Free energy of the spin-½ transverse-field Ising antiferromagnet on the trilayer square lattice at T = 4

The infinite trilayer square lattice has sites A, B and C in each cell (x,y). The bonds are A–A(1,0), A–A(0,1), A–B, B–B(1,0), B–B(0,1), B–C, C–C(1,0), C–C(0,1) and their translates, where a bare letter means cell 0. Each site has Pauli matrices X, Y, Z, and H is the sum of XᵢXⱼ over bonds and −3 Zᵢ over sites. Bound f = −T ln tr e^(−H/T) per site.

Bounds are rounded outwards (lower ones down, upper ones up). Gaps and their scale Δ come from the printed numbers, and Δ is rounded up.

Cover the lattice with copies of a tile of N sites. The product of their Gibbs states gives Nf ≤ −T ln tr e^(−H_tile/T) + ⟨cut bonds⟩ (Gibbs–Bogoliubov). For a lower bound, put bonds related by H's symmetries in one class, and divide each coupling in the tile by the share of its class that the tiles keep. H is then the mean of that tiling's symmetric images, and as f is concave in H, Nf is at least the scaled tile's free energy.

The tile 1 = A, 2 = B, 3 = C has these levels.
even number of ↓: on ↑↑↑, ↑↓↓, ↓↑↓, ↓↓↑, [−9, 1, 0, 1; 1, 3, 1, 0; 0, 1, 3, 1; 1, 0, 1, 3] gives −9.167, 1.676, 3, 4.490
odd number of ↓: on ↑↑↓, ↑↓↑, ↓↑↑, ↓↓↓, [−3, 1, 0, 1; 1, −3, 1, 0; 0, 1, −3, 1; 1, 0, 1, 9] gives −4.490, −3, −1.676, 9.167
With them unrounded, the trace is e^(2.29) + e^(1.12) + e^(3/4) + e^(0.42) + e^(−0.42) + … ≈ 18.158, and the cut bonds average zero, so f ≤ −3.8654. It lacks a class of bond, and so gives no lower bound.

These are the bounds from the most compact tiles found, with times that leave out that search.
N | bonds kept | f ≥ | f ≤ | time
3 | 2 of 8 | – | −3.8654 | <0.01 s
6 | 7 of 16 | −4.5574 | −3.9132 | 0.01 s
9 | 12 of 24 | −4.4178 | −3.9293 | 0.1 s

Now order the sites by y, then x, then letter. Give each a shield, a few earlier sites, and let h be its bonds to earlier sites plus its field. By strong subadditivity, f is at least the mean over sites of ⟨h⟩ − T[S(site and shield) − S(shield)]. Each term alone is at least −T ln λmax(R), where R is e^(−h/T) traced over the site.
A has the earlier neighbours A(−1,0), A(0,−1), and R has eigenvalues 2.589 (×2), 2.869 (×2). Its shield then grows by B(−1,0), B(0,−1).
B has the earlier neighbours A, B(−1,0), B(0,−1), and R has eigenvalues 2.658 (×6), 3.235 (×2). Its shield then grows by C(−1,0).
C has the earlier neighbours B, C(−1,0), C(0,−1), and R has eigenvalues 2.658 (×6), 3.235 (×2). Its shield then grows by C(1,−1).
So −(4/3) ln(2.869 × 3.235 × 3.235) gives f ≥ −4.54. The Markov entropy decomposition instead minimizes that mean over density matrices that agree wherever their images under H's symmetries overlap, with shields grown to k sites. Its gap to the best tiling's f ≤ −3.9293 is given relative to Δ = 1.40, the most that the best lower bound lets f lie below −T ln 2.
k | unknown averages | f ≥ | gap/Δ | time
2 | 84 | −4.3557 | 30% | 0.2 s
3 | 122 | −4.2245 | 21% | 0.2 s
4 | 498 | −4.1680 | 17% | 1 s

These are some uncertified averages in the density matrices that attain those bounds, with a dash where none of them holds the sites.
average | k = 2 | k = 3 | k = 4
⟨XX⟩ on A, A(1,0) | −0.420 | −0.367 | −0.311
⟨XX⟩ on A, B | −0.432 | −0.306 | −0.325
⟨XX⟩ on B, B(1,0) | −0.442 | −0.374 | −0.368
⟨Z⟩ on A | 0.510 | 0.541 | 0.560
⟨Z⟩ on B | 0.477 | 0.528 | 0.527
⟨XX⟩ on A, B(−1,0) | 0.762 | 0.282 | 0.287
⟨XX⟩ on A(−1,0), A(0,−1) | 0.758 | 0.723 | 0.323
⟨XX⟩ on A(0,−1), B(−1,0) | – | −0.378 | −0.449
⟨XX⟩ on B(−1,0), B(0,−1) | 0.778 | 0.751 | 0.670

With translations as the only lattice symmetry, k = 3 gives −4.3021. For comparison, the high-temperature series −T ln 2 − (35/6)T⁻¹ + (455/36)T⁻³ is no bound. It is set beside the bounds on f here.
T | k = 3 ≥ | tiles ≤ | series
16 | −11.512 | −11.410 | −11.452
8 | −6.356 | −6.171 | −6.250
4 | −4.225 | −3.929 | −4.033
2 | −3.640 | −3.238 | −2.723
1 | −3.575 | −3.126 | 6.112